Order of two Bloch levels at Γ in a hexagonal lattice with space group P6₃mc

A particle in the infinite continuum has H = −∇² + V, with

V = −0.3 C₁ + 0.2 C₂ + 0.2 C₃
C₁ = cos x + cos y + cos(x − y)
C₂ = [sin x − sin y − sin(x − y)] cos z
C₃ = sin 2z

The coordinates are the phases bᵢ·r of the cell's reciprocal basis, so ∇² = ∂x² + ∂x∂y + ∂y² + 1.5∂z², with energies in units of ħ²b₁²/2m. Reciprocal vectors G = (h, j, l) have integer entries, and |G|² = h² + hj + j² + 1.5l².

At Bloch vector k = (0, 0, 0), sector A is even under (x, y, z) → (−x + y, y, z), and odd under (−x, −x + y, z + π). Sector B is even under (y, x, z + π), and odd under (−y, −x, z). Bound their lowest levels, E_A and E_B, and Δ = E_B − E_A.

Bounds are rounded outwards (lower ones down, upper ones up). Percentages, and bounds on Δ for this V, come from the printed numbers.

Term by term V ≥ −(0.3×3 + 0.2×3 + 0.2×1) = −1.7, and subdividing the cell proves V ≥ v = −1.11.

Sector A has symmetrized waves of kinetic energy 1, 1.5, 1.5, …, of which ten are needed.

function | kinetic energy t | mean square
f₁ = sin x − sin y − sin(x − y) | 1 | 3/2
f₂ = cos z | 1.5 | 1/2
f₃ = sin z | 1.5 | 1/2
f₄ = [cos x + cos y + cos(x − y)] cos z | 2.5 | 3/4
f₅ = sin 2x − sin 2y − sin(2x − 2y) | 4 | 3/2
f₆ = [cos(2x − y) + cos(x − 2y) + cos(x + y)] cos z | 4.5 | 3/4
f₇ = [cos 2x + cos 2y + cos(2x − 2y)] cos z | 5.5 | 3/4
f₈ = [sin x − sin y − sin(x − y)] sin 2z | 7 | 3/4
f₉ = [sin x − sin y − sin(x − y)] cos 2z | 7 | 3/4
f₁₀ = sin 3z | 13.5 | 1/2

C₁f₁ = −f₁ + (1/2) f₅
C₂f₁ = (3/2) f₂ − f₄ + f₆ − (1/2) f₇
C₃f₁ = f₈
Vf₁ = 0.3 f₁ + 0.3 f₂ − 0.2 f₄ − 0.15 f₅ + 0.2 f₆ − 0.1 f₇ + 0.2 f₈
C₁f₂ = f₄
C₂f₂ = (1/2) f₁ + (1/2) f₉
C₃f₂ = (1/2) f₃ + (1/2) f₁₀
Vf₂ = 0.1 f₁ + 0.1 f₃ − 0.3 f₄ + 0.1 f₉ + 0.1 f₁₀

So f₁ has energy θ = 1 + 0.3 = 1.3, and squared couplings (after normalization) w₂ = 0.3²/3 = 0.03, w₄ = 0.2²/2 = 0.02, w₅ = 0.15² = 0.0225, w₆ = 0.2²/2 = 0.02, w₇ = 0.1²/2 = 0.005 and w₈ = 0.2²/2 = 0.02. Orthogonal to f₁ and f₂, H ≥ t + v ≥ 1.5 − 1.11 = 0.39. So E = 0.379 is a lower bound if the Schur complement of H − E on f₁ and f₂ is nonnegative. Each other function lowers that by at most the product of its couplings over t + v − E, which leaves 3/2 × [[a, b], [b, c]], with
a = 0.921 − 0.02/1.011 − 0.0225/2.511 − 0.02/3.011 − 0.005/4.011 − 0.02/5.511 ≥ 0.8807
c = 1121/3000 − (1/300)/0.011 − 0.045/1.011 − 0.005/5.511 − (1/300)/12.011 ≥ 0.0249
|b| = |0.1 − 0.03/1.011| ≤ 0.0704
As a > 0 and ac ≥ b², E_A ≥ 0.379. From above, f₁ + u f₂ has energy (1.3 + 0.2 u + 0.5 u²)/(1 + (1/3) u²), and u = −1 gives E_A ≤ 1.200.

Sector B starts at t = 1, 2.5, 2.5, …, of which eleven are needed.

function | t | mean square
g₁ = sin x + sin y | 1 | 1
g₂ = cos x cos z − cos y cos z | 2.5 | 1/2
g₃ = sin(2x − y) − sin(x − 2y) | 3 | 1
g₄ = sin(x + y) | 3 | 1/2
g₅ = sin 2x + sin 2y | 4 | 1
g₆ = cos(2x − y) cos z − cos(x − 2y) cos z | 4.5 | 1/2
g₇ = cos 2x cos z − cos 2y cos z | 5.5 | 1/2
g₈ = sin(2x + y) + sin(x + 2y) | 7 | 1
g₉ = sin x sin 2z + sin y sin 2z | 7 | 1/2
g₁₀ = cos(2x + y) cos z − cos(x + 2y) cos z | 8.5 | 1/2
g₁₁ = sin(x + y) sin 2z | 9 | 1/4

C₁g₁ = (1/2) g₁ + (1/2) g₃ + g₄ + (1/2) g₅
C₂g₁ = (1/2) g₂ + (1/2) g₆ − (1/2) g₇
C₃g₁ = g₉
Vg₁ = −0.15 g₁ + 0.1 g₂ − 0.15 g₃ − 0.3 g₄ − 0.15 g₅ + 0.1 g₆ − 0.1 g₇ + 0.2 g₉
C₁g₄ = (1/2) g₁ + (1/2) g₅ + (1/2) g₈
C₂g₄ = −(1/2) g₂ + (1/2) g₇ − (1/2) g₁₀
C₃g₄ = g₁₁
Vg₄ = −0.15 g₁ − 0.1 g₂ − 0.15 g₅ + 0.1 g₇ − 0.15 g₈ − 0.1 g₁₀ + 0.2 g₁₁

Here θ = 1 − 0.15 = 0.85, and w₂ = 0.1²/2 = 0.005, w₃ = 0.15² = 0.0225, w₄ = 0.3²/2 = 0.045, w₅ = 0.15² = 0.0225, w₆ = 0.1²/2 = 0.005, w₇ = 0.1²/2 = 0.005 and w₉ = 0.2²/2 = 0.02. Keeping g₁ and g₄, with E = 0.7824 below 2.5 − 1.11:
a = 0.0676 − 0.005/0.6076 − 0.0225/1.1076 − 0.0225/2.1076 − 0.005/2.6076 − 0.005/3.6076 − 0.02/5.1076 ≥ 0.02116
c = 1.1088 − 0.005/0.6076 − 0.0225/2.1076 − 0.005/3.6076 − 0.0225/5.1076 − 0.005/6.6076 − 0.01/7.1076 ≥ 1.08194
|b| = |−0.15 + 0.005/0.6076 − 0.0225/2.1076 + 0.005/3.6076| ≤ 0.15107
As a > 0 and ac ≥ b², E_B ≥ 0.7824. From above, g₁ + u g₄ has energy (0.85 − 0.3 u + 1.5 u²)/(1 + 0.5 u²), and u = 0.14 gives E_B ≤ 0.8293.

So far −0.4176 ≤ Δ ≤ 0.4503, which leaves the order open. Now let P project on a sector's n functions of least kinetic energy, listed above or not. Ritz's upper bound ignores the rest. Schur's lower bound keeps the couplings to them, but lowers V to −1.11 among them. Aronszajn's lowers W = V + 1.11 ≥ 0 to WP(PWP)⁻¹PW, and also bounds the second level, which Temple's inequality needs.

sector | n | Ritz (upper) | Schur | Aronszajn | Temple | (upper − best lower)/splitting | time
A | 1 | 1.30 | 0.35 | 0.37 | no bound | 262% | 4 ms
A | 3 | 1.20 | 1.02 | 1.08 | no bound | 34% | 4 ms
A | 8 | 1.1610 | 1.1559 | 1.1559 | 0.9693 | 1.4% | 5 ms
A | 18 | 1.15742 | 1.15693 | 1.15694 | 1.11937 | 0.14% | 5 ms
A | 40 | 1.15697548 | 1.15697511 | 1.15697511 | 1.15691709 | 0.00010% | 8 ms
B | 1 | 0.850 | 0.764 | 0.770 | 0.618 | 23% | 4 ms
B | 3 | 0.848 | 0.770 | 0.776 | 0.733 | 20% | 4 ms
B | 8 | 0.8056 | 0.8007 | 0.8008 | 0.7915 | 1.4% | 4 ms
B | 21 | 0.80162 | 0.80150 | 0.80150 | 0.80112 | 0.034% | 5 ms
B | 51 | 0.8015157 | 0.8015145 | 0.8015145 | 0.8015046 | 0.00034% | 9 ms

Hence −0.35546098 ≤ Δ ≤ −0.35545941, and B is lower. Among all the levels at this k (uncertified), E_A is band 7 and E_B is shared by bands 3 and 4.

First-order perturbation theory gives Δ = −0.45. Second order gives 1.3 − 0.03/0.5 − 0.02/1.5 − 0.0225/3 − 0.02/3.5 − 0.005/4.5 − 0.02/6 ≈ 1.209008 for A, which is provably too high, by about 15% of |Δ|. For B it gives 0.85 − 0.005/1.5 − 0.0675/2 − 0.0225/3 − 0.005/3.5 − 0.005/4.5 − 0.02/6 ≈ 0.799544, which is provably too low, by about 0.55% of |Δ|.

By Hellmann–Feynman, ⟨C⟩ is a level's slope in that term's amplitude. The means in the converged states are uncertified, and the last column is proved.

term | mean in f₁ | in state A | in g₁ | in state B | Δ without the term
C₁ | −1 | −0.08 | 1/2 | 0.77 | [0.0680, 0.0681]
C₂ | 0 | −0.64 | 0 | −0.04 | [−0.431, −0.430]
C₃ | 0 | −0.24 | 0 | −0.03 | [−0.377, −0.376]

Removing C₁ reverses the order.